Rydberg blockade on a 23-site patch of the honeycomb lattice, at detuning Δ = −1

23 atoms sit on a triangular grid of spacing 1 (dots are empty):
   .   1   .   2
 .   .   3   4
   5   6   .   7
 8   .   9  10
  11  12   .  13
14   .  15  16
  17  18   .  19
 .   .  20  21
   .  22   .  23
A radius of 2.3 blockades 89 pairs. No such pair may be doubly excited. In units of half the Rabi frequency, H = −Σ σˣᵢ − Δk on the allowed configurations, where k counts excited atoms and Δ = −1. Bound the lowest energy E₀.

Bounds, including those on Hψ/ψ, ⟨k⟩ and the cliques' levels, are rounded outwards (lower ones down, upper ones up). Widths come from the printed bounds.

Keeping the blockade only inside the cliques {1,2,3,4}, {5,6,8,9,11,12}, {7,10,13}, {14,17}, {15,16,18,19,20,21}, {22,23} enlarges the space, which can only lower the energy. Each clique is then a superatom whose drive grows as √size, with lowest level −(−1 + √(1 + 4×6))/2 = −2, −(−1 + √(1 + 4×4))/2 > −1.562, −(−1 + √(1 + 4×3))/2 > −1.303 and −(−1 + √(1 + 4×2))/2 = −1, so E₀ ≥ −2×2 − 1.562 − 1.303 − 2×1 = −8.865.

Off-diagonal elements are ≤ 0, so E₀ ≥ min Hψ/ψ for any ψ > 0 (Barta). The N(k) configurations with k excitations leave at most F(k) atoms free to be excited. Take ψ = 0.4ᵏ. Then Hψ/ψ (last column) is lowest for an excited set that leaves the most free:
k | N | such a set | its free atoms | F | −k/0.4 + k − 0.4F ≥
0 | 1 | {} | {1…23} | 23 | −9.2
1 | 23 | {2} | {5,6,8…23} | 18 | −8.7
2 | 164 | {1,7} | {8,11,12,14…23} | 13 | −8.2
3 | 430 | {1,7,8} | {15…23} | 9 | −8.1
4 | 395 | {2,5,10,14} | {19…23} | 5 | −8
5 | 99 | {1,7,8,16,17} | {23} | 1 | −7.9
6 | 2 | {1,7,8,16,17,23} | {} | 0 | −9
So this ψ gives E₀ ≥ −9.20. From above, ψ = 0.3ᵏ weights the rows by N×0.09ᵏ, mostly k = 0 (21.1%), k = 1 (43.7%), k = 2 (28.0%) and k = 3 (6.6%). The unrounded weights give ⟨k⟩ ≥ 1.218, so E₀ ≤ −(−1 + 2/0.3)⟨k⟩ ≤ −6.90.

Now let ψ be any function of k. Barta gives E₀ ≥ −8.37 if every ratio r(k) = ψ(k+1)/ψ(k) has F(k)r(k) ≤ 8.37 + k − k/r(k−1). Rounding each down:
  r(0) = 8.37/23 → 0.3639
  r(1) = (8.37 + 1 − 1/0.3639)/18 → 0.3678
  r(2) = (8.37 + 2 − 2/0.3678)/13 → 0.3794
  r(3) = (8.37 + 3 − 3/0.3794)/9 → 0.3847
  r(4) = (8.37 + 4 − 4/0.3847)/5 → 0.3944
  r(5) = (8.37 + 5 − 5/0.3944)/1 → 0.6925
and finally 8.37 + 6 − 6/0.6925 ≈ 5.7 ≥ 0. This is a tridiagonal eigenproblem with squared off-diagonals (k+1)F(k) = 23, 36, 39, 36, 25, 6. Rayleigh's upper bound replaces F(k) by its mean (k+1)N(k+1)/N(k), giving 23, 2²×164/23 ≈ 28.5, 3²×430/164 ≈ 23.6, 4²×395/430 ≈ 14.7, 5²×99/395 ≈ 6.27, 6²×2/99 ≈ 0.727.

Or each excited atom brings its own factor:
atoms | neighbours | factor | true occupation ≈
2, 23 | 2: {1,3,4,7} | 0.47 | 0.11
1, 22 | 1: {2…6} | 0.47 | 0.09
8, 14 | 8: {5,6,9,11,12,14} | 0.43 | 0.09
4, 21 | 4: {1,2,3,6,7,9,10} | 0.3 | 0.06
5, 17 | 5: {1,3,6,8,9,11,12} | 0.43 | 0.07
7, 19 | 7: {2,3,4,6,9,10,13} | 0.45 | 0.06
13 | 13: {7,9,10,12,15,16,19} | 0.51 | 0.08
3, 20 | 3: {1,2,4,5,6,7,9,10} | 0.3 | 0.04
10, 16 | 10: {3,4,6,7,9,12,13,15,16} | 0.32 | 0.06
11 | 11: {5,6,8,9,12,14,15,17,18} | 0.27 | 0.05
6, 18 | 6: {1,3,4,5,7…12} | 0.28 | 0.04
9, 15 | 9: {3…8,10,11,12,13,15,16} | 0.22 | 0.03
12 | 12: {5,6,8,9,10,11,13…18} | 0.22 | 0.02
Of the 1114 configurations, none is worse than the first of these three:
  {2,6,15,23} excited, none free: 4 − 2/0.47 − 1/0.28 − 1/0.22 ≥ −8.373
  {2,6,15,22} excited, none free: 4 − 2/0.47 − 1/0.28 − 1/0.22 ≥ −8.373
  {2,6,13,18,23} excited, none free: 5 − 2/0.47 − 2/0.28 − 1/0.51 ≥ −8.359
So E₀ ≥ −8.373, against −9.20 with one factor.

Barta's and Rayleigh's bounds, each optimized separately, with parameters counted after symmetry and widths relative to the 7.0489 that driving provably gains:
  ψ(k), from the two tridiagonal eigenvalues (6 parameters): [−8.3665, −6.9377], 20%
  a factor per excited atom (13 parameters): [−8.3229, −7.0309], 18%
  × a function of k (18 parameters): [−7.5840, −7.0372], 7.8%
  × a factor per free atom (31 parameters, 0.2 s): [−7.1173, −7.0484], 0.98%
  × pair factors at distance 2 in the blockade graph (73 parameters, 1 s): [−7.0783, −7.0486], 0.42%
  eigenvector (all 1114 configurations): [−7.0490, −7.0489]

Elsewhere ψ(k) gives [−4.61, −4.18] at Δ = −4, [−10.61, −8.49] at Δ = 0, [−17.10, −13.59] at Δ = 2 and [−120.31, −120.03] at Δ = 20. For large Δ the ends approach −6Δ − 6/Δ and −6Δ − 0.727/Δ.